Ground-state phase diagram of the Ising model on the kagome bilayer

The infinite kagome bilayer consists of the integer points (x, y, z) with z = 0 or 1, and x and y not both even, with metric R² = x² + xy + y² + z². Each site has a spin σ = ±1, and H = Σ J σᵢσⱼ − Σ h σᵢ, counting each pair once, with couplings labelled by symmetry class.

class | R² | example | pairs per site
1 | 1 | (1,0,0) to (0,1,0), Δz = 0 | 2
1′ | 1 | (1,0,0) to (1,0,1), Δz = ±1 | 1/2
2 | 2 | (0,1,0) to (1,0,1) | 2

Bound the ground-state energy per site, E₀, for all real J₁, J₁′, J₂ and h.

With spatial averages M = ⟨σ⟩ and C = ⟨σᵢσⱼ⟩, the energy per site is E = −hM + 2J₁C₁ + (1/2)J₁′C₁′ + 2J₂C₂. An inequality that holds in every state of a small cluster can be averaged over all the cluster's symmetry images. That makes it a linear constraint on these moments in any configuration, periodic or not. Below, a, b, c, … are the values on a cluster's sites, in order, and brackets give the classes of their pairs. A star marks the image under reversal of all spins.

On the pair a (0,1,0), b (1,0,1) [in class 2], L₁ = ⟨(1−a)(1−b)⟩ = 1 − 2M + C₂ ≥ 0.
On (1,0,0), (1,0,1) [in class 1′], L₂ = ⟨(1−a)(1−b)⟩ = 1 − 2M + C₁′ ≥ 0.
On (1,0,0), (0,1,0) [in class 1], L₃ = ⟨(1−a)(1−b)⟩ = 1 − 2M + C₁ ≥ 0.
On the right triangle a (1,0,0), b (0,1,0), c (1,0,1) [ab in class 1; ac in 1′; bc in 2], ⟨(b+c−a)²⟩ = 3 − 2C₁ − 2C₁′ + 2C₂ ≥ 1, as the sum is odd, so L₄ = 1 − C₁ − C₁′ + C₂ ≥ 0.
On the sites of L₄, (a−b+c)² ≥ 1 gives L₅ = 1 − C₁ + C₁′ − C₂ ≥ 0.
On (1,0,0), (0,1,0), (1,1,1) [ab in 1; ac, bc in 2], (a+b−c)² ≥ 1 gives L₆ = 1 + C₁ − 2C₂ ≥ 0.
On the sites of L₆, (a+b+c)² ≥ 1 gives L₇ = 1 + C₁ + 2C₂ ≥ 0.
On (1,0,0), (0,1,0), (1,1,0) [all pairs in class 1], (a+b+c)² ≥ 1 gives L₈ = 1 + 3C₁ ≥ 0.
On a (1,0,0), b (0,1,0), c (1,1,0), d (1,0,1), e (0,1,1) [ab, ac, bc, de in 1; ad, be in 1′; ae, bd, cd, ce in 2], ⟨(a+b+c−d−e)²⟩ = 5 + 8C₁ − 4C₁′ − 8C₂ ≥ 1, so L₉ = 1 + 2C₁ − C₁′ − 2C₂ ≥ 0.
On a (1,0,0), b (0,1,0), c (1,1,0), d (1,0,1), e (0,1,1), f (1,1,1) [ab, ac, bc, de, df, ef in 1; ad, be, cf in 1′; ae, af, bd, bf, cd, ce in 2], ⟨(a+b+c+d+e+f−1)²⟩ = 7 − 12M + 12C₁ + 6C₁′ + 12C₂ ≥ 1, so L₁₀ = 1 − 2M + 2C₁ + C₁′ + 2C₂ ≥ 0.
On the sites of L₁₀, ⟨(a+b+c+d+e+f−3)²⟩ = 15 − 36M + 12C₁ + 6C₁′ + 12C₂ ≥ 1, so L₁₁ = 7 − 18M + 6C₁ + 3C₁′ + 6C₂ ≥ 0.

These and their starred images enclose a polytope with 13 vertices, listed here up to reversal. As E is linear, its least value at a vertex bounds E₀ from below.

vertex | k with Lₖ = 0 | M | C₁ | C₁′ | C₂ | E
I | 1, 2, 3, 4, 5, 6, 9 | 1 | 1 | 1 | 1 | (4J₁ + J₁′ + 4J₂ − 2h)/2
II | 1, 2, 3, 11 | 2/3 | 1/3 | 1/3 | 1/3 | (4J₁ + J₁′ + 4J₂ − 4h)/6
III | 1, 2, 10, 11 | 1/3 | 1/3 | −1/3 | −1/3 | (4J₁ − J₁′ − 4J₂ − 2h)/6
IV | 1, 3, 4, 7, 8, 9, 10, 11 | 1/3 | −1/3 | 1 | −1/3 | (3J₁′ − 4J₁ − 4J₂ − 2h)/6
V | 2, 3, 6, 8, 9, 10, 11 | 1/3 | −1/3 | −1/3 | 1/3 | (4J₂ − 4J₁ − J₁′ − 2h)/6
VI | 1, 1*, 2, 2*, 4, 5, 7, 10, 10* | 0 | 1 | −1 | −1 | (4J₁ − J₁′ − 4J₂)/2
VII | 7, 8, 10, 10* | 0 | −1/3 | 1/3 | −1/3 | (J₁′ − 4J₁ − 4J₂)/6
VIII | 2, 2*, 5, 6, 8, 10, 10* | 0 | −1/3 | −1 | 1/3 | (4J₂ − 4J₁ − 3J₁′)/6

Periodic structures realize these:
I: σ = +1 everywhere.
II: σ = −1 only where 2x + 2y + z ≡ 1 mod 4 (6-site cell).
III: σ = −1 only where 2x + z ≡ 2 mod 4 (6-site cell).
IV: σ = −1 only where x + y ≡ 0 mod 2 (6-site cell).
V: σ = −1 only at (1,0,0), (0,1,1), with periods (2,0,0), (0,2,0) (6-site cell).
VI: σ = −1 only where z ≡ 0 mod 2 (6-site cell).
VII: σ = −1 only at (0,1,0), (1,1,0), (1,1,1), with periods (2,0,0), (0,2,0) (6-site cell).
VIII: σ = −1 only where y + z ≡ 0 mod 2 (6-site cell).

As all 13 are realized, the bound is always exact. A realized vertex is a ground state wherever no adjacent vertex (in brackets) is lower, for example:
VI: J₁′ + 4J₂ ≥ h (I), J₁′ + 4J₂ + h ≥ 0 (I*), J₁′ + 4J₂ ≥ 4J₁ + h (III), J₁′ + 4J₂ + h ≥ 4J₁ (III*), 3J₁′ + 4J₂ ≥ 8J₁ + h (IV), 3J₁′ + 4J₂ + h ≥ 8J₁ (IV*), J₁′ + 2J₂ ≥ 4J₁ (VII), J₂ ≥ J₁ (VIII).
VII: J₁′ ≥ h (IV), J₁′ + h ≥ 0 (IV*), 4J₁ ≥ J₁′ + 2J₂ (VI), 2J₂ ≥ J₁′ (VIII).
VIII: 8J₁ + 3J₁′ + 4J₂ ≥ 3h (I), 8J₁ + 3J₁′ + 4J₂ + 3h ≥ 0 (I*), J₁′ ≥ h (V), J₁′ + h ≥ 0 (V*), J₁ ≥ J₂ (VI), J₁′ ≥ 2J₂ (VII).

The last table starts from the box in which each moment has its own range, and admits the Lₖ by cluster size. It counts the region's vertices and those that a structure realizes. The searches whose results were kept took under 0.01 s, with candidate clusters and inequalities already listed.

inequalities | vertices | realized | relative volume
none | 16 | 2 | 15.2
up to 2 sites | 9 | 3 | 3.80
up to 3 sites | 13 | 8 | 1.31
up to 5 sites | 11 | 8 | 1.13
up to 6 sites | 13 | 13 | 1.00